Random isotopes in a harmonic body-centred cubic lattice: the zero-point energy

Atoms of mass 1 on an infinite body-centred cubic lattice move in three dimensions. A spring along the unit vector d costs ½K(d·(x_i − x_j))², with K = 4 to first neighbours (4 springs per atom) and K = 1 to second neighbours (3 springs per atom). Independently, with probability 3/4, each atom has its mass multiplied by 2.
Bound the quantum ground-state energy per atom, e, with ħ = 1.

Bounds and ranges, including those in percent, are rounded outwards (lower ends down, upper ends up). Gaps and other percentages come from the printed bounds.

Let ξ = 1 or 1/2 be the factor on an atom's inverse mass, so that ξ_k = ⟨ξᵏ⟩ = 5/8, 7/16, 11/32, 19/64. With D the force-constant matrix in mass-weighted coordinates, e = ½ tr √D per atom. This is 5.11740 to 5.11853 if every ξ = 1, and 3.61854 to 3.61935 if every ξ = 1/2. It is jointly concave in the ξ's and, as a trace norm, jointly convex in their square roots. By Jensen's inequality, the uniform crystal with ξ = 5/8 gives e ≤ 4.0466, and that with ξ = 0.6089 ≤ ⟨√ξ⟩² gives e ≥ 3.9932. The latter is also the energy of two pure domains, up to rounding.

At most μ₀ = 3 modes per atom can have ω > 0. The moments μ_k = tr Dᵏ per atom are sums over closed walks on the atoms. Staying has the matrix weight Σ K ddᵀ/m, and stepping along a spring −K ddᵀ/m. Using one atom j times brings a factor ξ_j:
μ₁ = 38ξ₁ = 95/4
μ₂ = (1444/3)ξ₂ + 134ξ₁² = 25241/96
μ₃ = (54872/9)ξ₃ + 5092ξ₁ξ₂ + 128ξ₁³ = 1013587/288
μ₄ = (2085136/27)ξ₄ + (773984/9)ξ₁ξ₃ + (405478/9)ξ₂² + 14348ξ₁²ξ₂ + (17408/27)ξ₁⁴ ≈ 52576.90

Now 2e sums ω over the modes, and μ_k sums ω²ᵏ. By Hölder's inequality, e ≤ ½√(μ₀μ₁) ≤ 4.2205 and e ≥ ½√(μ₁³/μ₂) ≥ 3.5690. Polynomials that are nonnegative for ω ≥ 0 and have no odd power beyond ω, summed over the modes, do better:
(ω − 2)²(ω − 4)²(ω² + 12ω + 44) = ω⁶ − 48ω⁴ + 1200ω² − 3456ω + 2816 ≥ 0, so 6912e ≤ 2816μ₀ + 1200μ₁ − 48μ₂ + μ₃, or e ≤ 4.0288.
ω(ω − 3)²(ω − 4)²(61ω³ + 854ω² + 4309ω + 8232) = 61ω⁸ − 3194ω⁶ + 64621ω⁴ − 762480ω² + 1185408ω ≥ 0, so 2370816e ≥ 762480μ₁ − 64621μ₂ + 3194μ₃ − 61μ₄, or e ≥ 3.8602.

Such polynomials with n double roots need the moments up to μ_2n, and the best roots are Gauss nodes. The moments are exact, from an expansion in the fluctuations of ξ with the listed number of terms.
n | μ_2n/μ_(2n−1) | terms | e ≥ | e ≤ | gap/upper bound | seconds from n − 1 to n
2 | 14.9 | 6564 | 3.893 | 4.028 | 3.4% | 0.03
3 | 16.7 | 101584 | 3.961 | 4.005 | 1.1% | 0.4
4 | 17.6 | 1436628 | 3.9819 | 3.9998 | 0.45% | 5
The moments haven't caught up with the lower bound from uniform crystals, and 3.9932 ≤ e ≤ 3.9998.

The random mixture lies at most 0.17% above two pure domains. At other probabilities, with n = 3 or the domains for the lower bound:
probability | μ₁ | μ₂ | e ≥ | e ≤ | excess over domains
0.1 | 36.1 | 566.17 | 4.9675 (domains) | 4.9766 | at most 0.19%
0.25 | 33.25 | 47393/96 | 4.7426 (domains) | 4.7537 | at most 0.24%
0.5 | 28.5 | 9029/24 | 4.3679 (domains) | 4.3805 | at most 0.29%
0.9 | 20.9 | 196.97 | 3.7684 (domains) | 3.7780 | at most 0.26%